Critical couplings of the finite-range well r²(1 − r⁴), from Birman–Schwinger traces

In the continuum in three dimensions, H = −∇² − g v(r) (ħ = 1, mass ½), with v(r) = r²(1 − r⁴) for r < 1 and v = 0 beyond. Bound states with ℓ = 3 appear at couplings g₁ < g₂ < …. Bound the first two from the sums Tₙ = Σⱼ gⱼ⁻ⁿ, then repeat for ℓ = 4 and for ℓ = 5.

Bounds are rounded outwards (lower ones down, upper ones up). Percentages come from the printed numbers.

At zero energy the radial function is r³f, with f″ + 8f′/r = −g v f and f(0) = 1. It joins 1/r⁴ at r = 1 when the Jost function D(g) = f(1) + f′(1)/7 vanishes. In f = Σ(−g)ⁿfₙ, with f₀ = 1, the step from v fₙ to fₙ₊₁ turns r^p into r^(p+2)/((p + 2)(p + 9)). With D = Σ(−g)ⁿdₙ, so that dₙ₊₁ = ∫₀¹ r v fₙ dr/7:

v f₀ = r² − r⁶
f₁ = r⁴/44 − r⁸/120
d₁ = 1/28 − 1/56 = 1/56 ≈ 0.01785714
v f₁ = r⁶/44 − 41r¹⁰/1320 + r¹⁴/120
f₂ = r⁸/5280 − 41r¹²/300960 + r¹⁶/44160
d₂ = 1/2464 − 41/110880 + 1/13440 = 7/63360 ≈ 0.0001104798
d₃ = 2693/7752729600, d₄ ≈ 6.607270×10⁻¹⁰, d₅ ≈ 8.418270×10⁻¹³, d₆ ≈ 7.683586×10⁻¹⁶

Decimals are shown rounded, and later steps use unrounded values. D is the determinant Π(1 − g/gⱼ) of a positive kernel, so T₁ = d₁, T₂ = d₁T₁ − 2d₂, and so on by Newton's identities:

T₂ = 1/3136 − 7/31680 = 19/194040 ≈ 0.00009791796
T₃ = 19/10866240 − 1/506880 + 2693/2584243200 = 809/989280600 ≈ 8.177660×10⁻⁷
T₄ ≈ 1.4602964×10⁻⁸ − 1.0817956×10⁻⁸ + 6.202884×10⁻⁹ − 2.642908×10⁻⁹ ≈ 7.344984×10⁻⁹
T₅ ≈ 6.723718×10⁻¹¹, T₆ ≈ 6.189774×10⁻¹³

Positivity means Tₙ^(−1/n) < g₁ < Tₙ₋₁/Tₙ. By Bonferroni's inequalities, the first zero of D cut off at order n is a lower bound for odd n and an upper one for even n. A validated node count gives 108.3452 < g₁ < 108.3453, and brackets give each printed bound's relative error, from the middle of that interval.

n | Tₙ^(−1/n) | Tₙ₋₁/Tₙ | zero at order n
1 | 56 (48%) | none | 56 (48%)
2 | 101.0 (6.8%) | 183 (69%) | none
3 | 106.9 (1.3%) | 120 (11%) | 95 (12%)
4 | 108.01 (0.31%) | 111.4 (2.8%) | 112.8 (4.1%)
5 | 108.262 (0.077%) | 109.24 (0.83%) | 108.00 (0.32%)
6 | 108.323 (0.021%) | 108.63 (0.26%) | 108.372 (0.025%)

Four traces also define a 2×2 Ritz problem, (T₁ − gT₂)(T₃ − gT₄) = (T₂ − gT₃)², or g² − 1012.322g + 99377.25 = 0. Its roots G₁ ≈ 110.154 and G₂ ≈ 902.17 give g₁ ≤ 110.2, 1.6 times closer than T₃/T₄, and g₂ ≤ 903. Taking G₂⁻⁴ ≈ 1.51×10⁻¹² out of T₄ raises that trace's bound from 108.0195 to g₁ ≥ 108.0250, which removes 1.7% of its error. Taking G₁⁻² ≈ 0.000082414 out of T₂ gives g₂ ≥ 253, which is 24% below the node count's g₂ ≈ 331.70.

For ℓ = 4, the divisor is (p + 2)(p + 11) and D = f(1) + f′(1)/9:
v f₀ = r² − r⁶
f₁ = r⁴/52 − r⁸/136
d₁ = 1/36 − 1/72 = 1/72 ≈ 0.01388889
v f₁ = r⁶/52 − 47r¹⁰/1768 + r¹⁴/136
f₂ = r⁸/7072 − 47r¹²/445536 + r¹⁶/54400
d₂ = 1/3744 − 47/190944 + 1/19584 = 55/763776 ≈ 0.00007201064
d₃ = 3173/16039296000, d₄ ≈ 3.375630×10⁻¹⁰
T₂ = 1/5184 − 55/381888 = 7/143208 ≈ 0.00004887995
T₃ = 7/10310976 − 55/54991872 + 3173/5346432000 = 307/1127763000 ≈ 2.722203×10⁻⁷
T₄ ≈ 3.780838×10⁻⁹ − 3.519877×10⁻⁹ + 2.747592×10⁻⁹ − 1.350252×10⁻⁹ ≈ 1.658301×10⁻⁹
Then g² − 1398.642g + 200119.8 = 0, so 156.71 ≤ g₁ ≤ 161.8 and, from T₂, 305 ≤ g₂ ≤ 1237.

For ℓ = 5, the divisor is (p + 2)(p + 13) and D = f(1) + f′(1)/11:
v f₀ = r² − r⁶
f₁ = r⁴/60 − r⁸/152
d₁ = 1/44 − 1/88 = 1/88 ≈ 0.01136364
v f₁ = r⁶/60 − 53r¹⁰/2280 + r¹⁴/152
f₂ = r⁸/9120 − 53r¹²/629280 + r¹⁶/65664
d₂ = 1/5280 − 53/300960 + 1/26752 = 61/1203840 ≈ 0.00005067119
d₃ = 1231/9967795200, d₄ ≈ 1.909125×10⁻¹⁰
T₂ = 1/7744 − 61/601920 = 23/827640 ≈ 0.00002778986
T₃ = 23/72832320 − 61/105937920 + 1231/3322598400 = 347/3140893800 ≈ 1.104781×10⁻⁷
T₄ ≈ 1.25543303×10⁻⁹ − 1.40814517×10⁻⁹ + 1.40338320×10⁻⁹ − 7.6364998×10⁻¹⁰ ≈ 4.870211×10⁻¹⁰
Then g² − 1854.374g + 363593.9 = 0, so 212.8 ≤ g₁ ≤ 222.9 and, from T₃, 367 ≤ g₂ ≤ 1632.

In these two cases node counts give g₁ ≈ 157.59 and 214.77, and g₂ ≈ 414.46 and 504.99, so g₂/g₁ goes from 3.06 to 2.63 and 2.35. Bargmann's 1/T₁ now falls short of g₁ by 54% and 59%, and T₂^(−1/2) by 9.2% and 12%. Since 222.9 < 253, the first ℓ = 5 level binds before the second ℓ = 3 level.